Error bounds on the C2–O7 π bond order in 2-pyrimidinone

2-Pyrimidinone, C₄H₄N₂O, is the planar ring NH–C(O)–N–CH–CH–CH, numbered 1 to 6 in that order, with O7 on C2. The ring atoms lie on a circle in the yz plane, with z pointing from its centre to N1 and numbers increasing from +z towards +y, and outside bonds are radial. It has N1–C2 = 1.41, C2–N3 = 1.40, N3–C4 = 1.30, C4–C5 = 1.43, C5–C6 = 1.37, C6–N1 = 1.36, C2–O7 = 1.21, N–H = 1.01 and C–H = 1.09 Å. Ĥ is the Coulomb Hamiltonian of 8 π electrons (42 more are frozen) in 7 orbitals: π₁² π₂² π₃² π₄² of Hartree–Fock (RHF) in cc-pVDZ, and the 3 virtual π combinations closest to the STO-3G space. Its rounded integrals define a finite-basis problem, not the continuum one. Energies are in mEh, with totals counted from E(RHF) = −337.586 Eh. The Fock levels are π₁ −624 (34% on N1), π₂ −493 (38% on O7), π₃ −467 (34% on C4), π₄ −335 (34% on C5), π₅ 165 (33% on C4), π₆ 250 (35% on C2) and π₇ 408 (22% on C2). Percentages are uncertified weights of orbitals on atoms and, below, of vectors in excitations i → a of the RHF determinant (only the largest are listed).

ψ is the lowest of 490 ¹A′ states (in Cs), and A is the C2–O7 π bond order, ½(u†v + v†u) summed over spin, for their atomic p_x orbitals u and v. Operators are projected on these states. Atomic orbitals are the valence STO-3G functions, projected on the active orbitals and Löwdin-orthogonalized. Enclose ⟨A⟩ in ψ from the means E, a and standard deviations σ, Δ of Ĥ, A in trial states φ: Ritz vectors in the Hartree–Fock determinant's Krylov spaces. A sharp floor under the second level may be used. Bounds are rounded outwards. Widths are taken from the printed bounds; other table entries, intermediate steps and diagnostics use unrounded values.

As an exception, ratios quoted in the text come from the printed numbers. Bounds on sin θ are rounded up, and the worst-case cos θ down.

The one-electron matrix of A has the rounded eigenvalues −0.5, 0 (×5), 0.5. Filling the unrounded ones from either end with 4 pairs gives A₋ = −1 ≤ A ≤ A₊ = 1. Shell by shell, RHF gives 2×0.1656 (π₁) + 2×0.2295 (π₂) + 2×0.0228 (π₃) − 2×0.0289 (π₄) ≈ 0.778. The determinant's Δ² = 2×0.147² (π₄ → π₆) + 2×0.114² (π₄ → π₇) + 2×0.104² (π₂ → π₆) + 2×0.0968² (π₂ → π₇) + 2×0.0457² (π₃ → π₆) + 2×0.0431² (π₄ → π₅) + … ≈ 0.351², and its σ² = 245² is 8.6% π₃² → π₅², 6.2% π₂² → π₆² and 6.0% π₄² → π₆². The second ¹A′ level (75% π₄ → π₅), rounded down, is β = 183. A verified Cholesky factorization of Ĥ − β plus a rank-one term proves that only ψ lies below it (this step needs the whole matrix, and is not timed below).

Write ψ = φ cos θ + χ sin θ, with χ ⊥ φ. Any admixture of levels above β adds to the spread of φ's energy, so (Temple, Eckart) tan θ ≤ σ/(β − E), which for Krylov 2 is 95.07/(183 + 59.3): at worst, sin θ = 0.3653 and cos θ = 0.9308. If B ⪰ 0 has mean b in φ, Cauchy–Schwarz gives ⟨B⟩ ≥ ⟨ψ|B|φ⟩²/b ≥ (b cos θ − Δ sin θ)²/b for a positive bracket (Weinhold). Here a = 0.749 and Δ = 0.3825. For B = A + 1 the bracket is 1.749×0.9308 − 0.3825×0.3653 = 1.488, so ⟨A⟩ ≥ −1 + 1.488²/1.749 ≈ 0.26. For B = 1 − A the bracket is 0.251×0.9308 − 0.3825×0.3653 = 0.094, so ⟨A⟩ ≤ 1 − 0.094²/0.251 ≈ 0.97.

The same steps for each trial state, with the milliseconds taken to find it, give:
φ | dimension | ms | E | σ | a | Δ | sin θ ≤ | lower | upper
RHF | 1 | <0.1 | 0.0 | 245 | 0.778 | 0.351 | 0.802 | −0.66 | A₊
Krylov 2 | 2 | 0.4 | −59.3 | 95.1 | 0.749 | 0.382 | 0.366 | 0.26 | 0.97
Krylov 4 | 4 | 0.6 | −67.7 | 29.2 | 0.759 | 0.376 | 0.116 | 0.65 | 0.85
Krylov 6 | 6 | 0.9 | −68.5 | 11.6 | 0.766 | 0.371 | 0.0461 | 0.728 | 0.800
Krylov 8 | 8 | 1 | −68.6 | 4.99 | 0.766 | 0.373 | 0.0199 | 0.750 | 0.781
Krylov 12 | 12 | 2 | −68.6 | 0.661 | 0.7663 | 0.373 | 0.00263 | 0.7643 | 0.7683
Krylov 16 | 16 | 2 | −68.6 | 0.0594 | 0.76625 | 0.373 | 0.000237 | 0.76607 | 0.76643

The RHF value, 0.777918, is first excluded by Krylov 12, and Krylov 16 proves that correlation in this space lowers ⟨A⟩ by 0.01148 to 0.01185. The width at Krylov 16 is 3.1% of 0.0116, the distance from RHF's 0.7779 to the uncertified true 0.7663.

Diagonalization (uncertified) gives E₀ = −68.61 and ⟨A⟩ = 0.766267, and locates the slack. For some of the trial states, the table compares the bound on sin θ that an exact E₀ would allow with the true value, and then shows what the error χ is made of and how much it changes ⟨A⟩:
φ | E − E₀ | Eckart's √((E − E₀)/(β − E₀)) | true sin θ | χ | unsigned cosine of χ and (A − a)φ | linear term, sin 2θ ⟨χ, Aφ⟩ | ⟨A⟩ − a
Krylov 2 | 9.3 | 0.20 | 0.12 | 41% singles | 0.23 | 0.022 | 0.017
Krylov 4 | 0.94 | 0.062 | 0.047 | 81% singles | 0.21 | 0.0074 | 0.0071
Krylov 6 | 0.15 | 0.025 | 0.019 | 77% singles | 0.017 | 0.00025 | 0.00019
Krylov 8 | 0.027 | 0.011 | 0.0083 | 62% singles | 0.062 | 0.00038 | 0.00036
Krylov 12 | 0.00042 | 0.0013 | 0.00087 | 58% singles | 0.013 | −8.1×10⁻⁶ | −8.3×10⁻⁶

At Krylov 4, the bound on sin θ is 2.5 times the truth: it allows for an error only 252 above E₀, while the root-mean-square excitation is 623.

With Krylov 16's sin θ ≤ 0.000237, the same quantity at some other places is bounded too:
place | range | RHF | a | Δ | lower | upper
N1–C2 | [−1, 1] | 0.4107 | 0.41249 | 0.472 | 0.41226 | 0.41272
C2–N3 | [−1, 1] | 0.3881 | 0.34717 | 0.489 | 0.34694 | 0.34741
N3–C4 | [−1, 1] | 0.8172 | 0.79242 | 0.408 | 0.79223 | 0.79262
C4–C5 | [−1, 1] | 0.4518 | 0.41662 | 0.491 | 0.41638 | 0.41685
C5–C6 | [−1, 1] | 0.802 | 0.77456 | 0.400 | 0.77436 | 0.77475
C6–N1 | [−1, 1] | 0.494 | 0.46138 | 0.460 | 0.46116 | 0.46160

This proves the order C2–N3 < N1–C2 < C4–C5 < C6–N1 < C2–O7 < C5–C6 < N3–C4.